Building the Kantorovich potential of five electrons on 9 sites of a square lattice

A finite lattice model has five electrons, at most one per site. The sites are A (2,0), B (0,1), C (1,1), D (2,1), E (3,1), F (4,1), G (1,2), H (3,2), J (4,2):

      A
  B C D E F
    G   H J

The gate-screened pair energy 120(1/r − 1/√(r² + 36)) is rounded to w = 100, 65, 41, 35, 24, 22, 20, 13, 13 at squared distances r² = 1, 2, 4, 5, 8, 9, 10, 16, 17. The mean occupations are ρ = A 0.25, B 0.3, C 0.45, D 0.45, E 0.5, F 0.55, G 0.95, H 0.6, J 0.95. A plan is a mixture of configurations (lists of occupied sites) with these means, and V is the least mean repulsion of any plan. No quantum state with these occupations has less.

The pair energies are
   B   C   D   E   F   G   H   J
A 35  65 100  65  35  35  35  24
B    100  41  22  13  65  20  13
C        100  41  22 100  35  20
D            100  41  65  65  35
E                100  35 100  65
F                     20  65 100
G                         41  22
H                            100

Given any potential u on the sites, call a configuration's repulsion minus its sum of u its net energy. If c is the lowest of the 126 net energies, averaging gives V ≥ c + Σ u_i ρ_i. Start from the Hartree potential Σ_{j≠i} w_ij ρ_j, rounded: u = A 214, B 176, C 259, D 289, E 296, F 244, G 177, H 279, J 203. The lowest is ABDFH, with c = 450 − 214 − 176 − 289 − 244 − 279 = −752, so V ≥ −752 + 1163.5 = 411.5.

If every lowest configuration has at most k electrons in a set S, but ρ(S) > k, raising u on S by δ gains δ(ρ(S) − k), until a fuller configuration ties. Each step scans many sets for an S with a large gain. It lists the configurations that are lowest, then one that ties with them soonest and its present net energy. A site written twice counts double, and is raised by 2δ.
1. S = J has ρ = 0.95 but gets none from ABDFH. ACEHJ has 1 there, at 550 − 214 − 259 − 296 − 279 − 203 = −701, so δ = 51. Now u = (214, 176, 259, 289, 296, 244, 177, 279, 254), c = −752, V ≥ 459.95.
2. S = EFGHJ has ρ = 3.55 but gets at most 3 from ABDFH, ACEHJ. CEGHJ has 4 there, at 559 − 259 − 296 − 177 − 279 − 254 = −706, so δ = 46. Now u = (214, 176, 259, 289, 342, 290, 223, 325, 300), c = −890, V ≥ 485.25.
3. S = DG has ρ = 1.4 but gets at most 1 from ACEHJ, CEGHJ. DFGHJ has 2 there, at 554 − 289 − 290 − 223 − 325 − 300 = −873, so δ = 17. Now u = (214, 176, 259, 306, 342, 290, 240, 325, 300), c = −907, V ≥ 492.05.
4. S = ABG has ρ = 1.5 but gets 1 from CEGHJ, DFGHJ. BDEGJ has 2 there, at 463 − 176 − 306 − 342 − 240 − 300 = −901, so δ = 6. Now u = (220, 182, 259, 306, 342, 290, 246, 325, 300), c = −913, V ≥ 495.05.
5. S = ACD has ρ = 1.15 but gets 1 from BDEGJ, BDFGH, CEGHJ, DFGHJ. CDFHJ has 2 there, at 583 − 259 − 306 − 290 − 325 − 300 = −897, so δ = 16. Now u = (236, 182, 275, 322, 342, 290, 246, 325, 300), c = −929, V ≥ 497.45.
6. S = ABCFGJ has ρ = 3.45 but gets 3 from BDEGJ, BDFGH, CDFHJ, CEGHJ, DFGHJ. CEFGJ has 4 there, at 525 − 275 − 342 − 290 − 246 − 300 = −928, so δ = 1. Now u = (237, 183, 276, 322, 342, 291, 247, 325, 301), c = −932, V ≥ 497.9.
7. S = A has ρ = 0.25 but gets none from BDEGJ, BDFGH, CDFHJ, CEFGJ, CEGHJ, DFGHJ. ACEGJ has 1 there, at 472 − 237 − 276 − 342 − 247 − 301 = −931, so δ = 1. Now u = (238, 183, 276, 322, 342, 291, 247, 325, 301), c = −932, V ≥ 498.15.
8. S = ABFJ has ρ = 2.05 but gets at most 2 from ACEGJ, ACEHJ, BDEGJ, BDFGH, CDFHJ, CEFGJ, CEGHJ, DFGHJ. ABEGJ has 3 there, at 381 − 238 − 183 − 342 − 247 − 301 = −930, so δ = 2. Now u = (240, 185, 276, 322, 342, 293, 247, 325, 303), c = −936, V ≥ 498.25.
9. S = BCGHJ has ρ = 3.25 but gets 3 from ABEGJ, ACEGJ, ACEHJ, ACFHJ, BDEGJ, BDFGH, CDFHJ, CEFGJ, DFGHJ. CEGHJ has 4 there, at 559 − 276 − 342 − 247 − 325 − 303 = −934, so δ = 2. Now u = (240, 187, 278, 322, 342, 293, 249, 327, 305), c = −942, V ≥ 498.75.
10. S = ABBCCDFGGHJJ has ρ = 7.15 but gets at most 7 from ABEGJ, ACEGJ, ACEHJ, ACFHJ, BDEGJ, BDFGH, CDFHJ, CEFGJ, CEGHJ, DFGHJ. BDFGJ has 8 there, at 415 − 187 − 322 − 293 − 249 − 305 = −941, so δ = 1. Now u = (241, 189, 280, 323, 342, 294, 251, 328, 307), c = −949, V ≥ 498.9.

The lowest configurations can now be mixed into ρ, and such a plan attains the bound:
probability | configuration | repulsion | sum of u
0.25 | CEGHJ | 41 + 100 + 35 + 20 + 35 + 100 + 65 + 41 + 22 + 100 = 559 | 1508
0.25 | DFGHJ | 41 + 65 + 65 + 35 + 20 + 65 + 100 + 41 + 22 + 100 = 554 | 1503
0.15 | BDFGJ | 41 + 13 + 65 + 13 + 41 + 65 + 35 + 20 + 100 + 22 = 415 | 1364
0.1 | ABEGJ | 35 + 65 + 35 + 24 + 22 + 65 + 13 + 35 + 65 + 22 = 381 | 1330
0.1 | ACEGJ | 65 + 65 + 35 + 24 + 41 + 100 + 20 + 35 + 65 + 22 = 472 | 1421
0.05 | ACFHJ | 65 + 35 + 35 + 24 + 22 + 35 + 20 + 65 + 100 + 100 = 501 | 1450
0.05 | BDFGH | 41 + 13 + 65 + 20 + 41 + 65 + 65 + 20 + 65 + 41 = 436 | 1385
0.05 | CEFGJ | 41 + 22 + 100 + 20 + 100 + 35 + 65 + 20 + 100 + 22 = 525 | 1474
Hence V = 0.25·559 + 0.25·554 + 0.15·415 + 0.1·381 + 0.1·472 + 0.05·501 + 0.05·436 + 0.05·525 = 498.9, which is 82.79 below the mean field, Σ_{i<j} w_ij ρ_i ρ_j = 581.69. Relative to that 82.79, the gap was 106% initially, 16% after step 2, 1.8% after step 5, 0.79% after step 8 and 0.18% after step 9.